4-state Potts model on the two-sublattice honeycomb lattice, with J₁, J₂, J₂′ and J₃

The infinite two-sublattice honeycomb lattice consists of the integer points (x, y) with x − y ≡ 1 (type A) or 2 (type B) mod 3, with metric R² = x² + xy + y². Each site has one of 4 colours s, and H = Σ J δ(sᵢ, sⱼ), counting each pair once, with couplings labelled by symmetry class.

class | R² | example | pairs per site
1 | 1 | (1,0) to (0,1), A–B | 3/2
2 | 3 | (1,0) to (0,2), A–A | 3/2
2′ | 3 | (2,0) to (0,1), B–B | 3/2
3 | 4 | (1,0) to (−1,0), A–B | 3/2

Bound the ground-state energy per site, E₀, for (J₁, J₂, J₂′, J₃) = (5, 2, 1, 2), (12, 8, 5, 6), (1, 1, 1, 1) and (8, 3, 6, 5).

With spatial averages P = ⟨δ(sᵢ, sⱼ)⟩, the energy per site is E = (3/2)J₁P₁ + (3/2)J₂P₂ + (3/2)J₂′P₂′ + (3/2)J₃P₃. An inequality that holds in every state of a small cluster can be averaged over all the cluster's symmetry images. That makes it a linear constraint on these moments in any configuration, periodic or not. Below, a, b, c, … are the values on a cluster's sites, in order, and brackets give the classes of their pairs. Each step adds a constraint that the last optimum violates, and minimizes E again. The steps were picked from a wider search, with the final certificate known.

For (5, 2, 1, 2), E = (15/2)P₁ + 3P₂ + (3/2)P₂′ + 3P₃. Term by term, E ≥ 0 at the moments (P₁, P₂, P₂′, P₃) = (0, 0, 0, 0).
On the 5-site cluster a (1,0), b (2,0), c (0,1), d (2,1), e (0,2) [ab, ac, bd, ce in class 1; ad, ae, de in 2; bc in 2′; be, cd in 3], unit weights give ⟨Σ N²⟩ = 5 + 8P₁ + 6P₂ + 2P₂′ + 4P₃ ≥ 4+1+1+1, or L₁ = −1 + 4P₁ + 3P₂ + P₂′ + 2P₃ ≥ 0. Here N is the total weight of the sites of one colour, and 4 integers with a given sum have the least Σ N² when as equal as possible. It was −1 at the last optimum; now linear programming gives E ≥ 1 at (0, 1/3, 0, 0).
On the 5-site cluster a (1,0), b (2,0), c (0,1), d (0,2), e (1,2) [ab, ac, cd, de in 1; ad in 2; bc, be, ce in 2′; ae, bd in 3], unit weights give ⟨Σ N²⟩ = 5 + 8P₁ + 2P₂ + 6P₂′ + 4P₃ ≥ 4+1+1+1, or L₂ = −1 + 4P₁ + P₂ + 3P₂′ + 2P₃ ≥ 0. It was −2/3; now E ≥ 9/8 at (0, 1/4, 1/4, 0).
On the regular hexagon a (1,0), b (2,0), c (0,1), d (2,1), e (0,2), f (1,2) [ab, ac, bd, ce, df, ef in 1; ad, ae, de in 2; bc, bf, cf in 2′; af, be, cd in 3], unit weights give ⟨Σ N²⟩ = 6 + 12P₁ + 6P₂ + 6P₂′ + 6P₃ ≥ 4+4+1+1, or L₃ = −2 + 6P₁ + 3P₂ + 3P₂′ + 3P₃ ≥ 0. It was −1/2; now E ≥ 5/4 at (0, 1/6, 1/2, 0).
On the regular hexagon a (1,0), b (2,0), c (0,1), d (2,1), e (0,2), f (1,2), with [ab] for δ(a, b), add these lines, whose means follow the arrows:
  2([ab] + [ac] + [bd] + [ce] + [df] + [ef]) → 12P₁
  2([ad] + [ae] + [de]) → 6P₂
  [bc] + [bf] + [cf] → 3P₂′
  2([af] + [be] + [cd]) → 6P₃
Over 4⁶ states the least sum is 3, so L₄ = −1 + 4P₁ + 2P₂ + P₂′ + 2P₃ ≥ 0. It was −1/6; now E ≥ 3/2 at (0, 0, 1/3, 1/3).
The certificate is E − 3/2 = (3/2)L₄ + (3/2)P₁, in which no term is negative. From above, a search of periodic cells suggests colour 1 where x − y ≡ 2 mod 6; colour 2 for 1; colour 3 for 5; otherwise colour 4 (4-site cell). Per cell 0 of 6, 2 of 6, 2 of 6 and 0 of 6 pairs are alike, and the moments are (0, 1/3, 1/3, 0), so E₀ = 3/2.
Relative to the ordering energy (a uniformly random configuration’s energy minus this one’s), 15/4 − 3/2 = 9/4, the gap went 67%, 22%, 17%, 11%, 0, and dropping one constraint reopens it to 11% (L₄). The simpler choice of colour 2 on type A and colour 1 on type B has moments (0, 1, 1, 0), so the certificate's nonzero term is L₄ = 2, and it lies (3/2)·2 = 3 above the lower bound.

For (12, 8, 5, 6), E = 18P₁ + 12P₂ + (15/2)P₂′ + 9P₃. With L₁ to L₄, E ≥ 11/2 at (0, 0, 1/3, 1/3).
The certificate is E − 11/2 = 2L₃ + (3/2)L₄ + 3P₂. Take colour 1 at (1,0); colour 2 at (0,2); colour 3 at (2,0), (2,1); otherwise colour 4, with periods (3,0), (0,3) (6-site √3×√3 cell). Per cell 1 of 9, 0 of 9, 3 of 9 and 1 of 9 pairs are alike, and the moments are (1/9, 0, 1/3, 1/9), so E₀ = 11/2.
Relative to the ordering energy, 93/8 − 11/2 = 49/8, dropping one constraint reopens the gap to 16% (L₃). Dropping just L₄ costs nothing. In this structure (2,0) and its periodic copies can each change at no cost, and no two share a term, so the residual entropy is at least (1/6) ln 3 per site.

For (1, 1, 1, 1), E = (3/2)P₁ + (3/2)P₂ + (3/2)P₂′ + (3/2)P₃. With L₁ to L₄, E ≥ 1/2 at (1/3, 0, 0, 0).
The certificate is E − 1/2 = (1/4)L₃ + (3/4)P₂ + (3/4)P₂′ + (3/4)P₃. Take colour 1 at (1,0), (2,0); colour 2 at (2,1), (1,2); colour 3 at (0,1), (1,3); otherwise colour 4, with periods (2,2), (−2,4) (8-site 2×2 cell). Per cell 4 of 12, 0 of 12, 0 of 12 and 0 of 12 pairs are alike, which matches the optimum, so E₀ = 1/2.
Relative to the ordering energy, 3/2 − 1/2 = 1, dropping one constraint reopens the gap to 13% (L₃). For general couplings the multipliers are J₁/4 on L₃, (6J₂ − 3J₁)/4 on P₂, (6J₂′ − 3J₁)/4 on P₂′ and (6J₃ − 3J₁)/4 on P₃. Varying J₃ alone, the proof holds for J₃ ≥ 1/2. Below 1/2 the structure is beaten by colour 1 where 4x − y ≡ 1, 11 mod 12; colour 2 for 2, 4; colour 3 for 5, 7; otherwise colour 4 (8-site cell), with moments (0, 0, 0, 2/3).

For (8, 3, 6, 5), E = 12P₁ + (9/2)P₂ + 9P₂′ + (15/2)P₃. With L₁ to L₄, E ≥ 7/2 at (1/6, 1/3, 0, 0).
The certificate is E − 7/2 = (3/2)L₂ + L₃ + (3/2)P₂′ + (3/2)P₃. Take colour 1 where 13x − y ≡ 1, 2, 5, 8, 11, 25 mod 39; colour 2 for 10, 14, 17, 20, 34, 37; colour 3 for 13, 16, 28, 31, 32, 35, 38; otherwise colour 4 (26-site cell). Per cell 7 of 39, 12 of 39, 0 of 39 and 0 of 39 pairs are alike, and the moments are (7/39, 4/13, 0, 0), so 7/2 ≤ E₀ ≤ 46/13. The gap, (3/2)·(1/39) = 1/26, comes from L₂ = 1/39. The search did not close it.
Relative to the ordering energy, 33/4 − 46/13 = 245/52, the gap is 0.82%, and dropping one constraint widens it to 11% (L₂) or 11% (L₃). The simpler choice of colour 1 at (1,2); colour 2 at (0,1); colour 3 at (1,0), (0,2); otherwise colour 4, with periods (3,0), (0,3) (6-site √3×√3 cell) has moments (1/9, 1/3, 0, 1/9), so the certificate's nonzero term is P₃ = 1/9, and it lies (3/2)·(1/9) = 1/6 above the lower bound.

The searches whose results were kept took 0.1 s, with candidate clusters and inequalities already listed.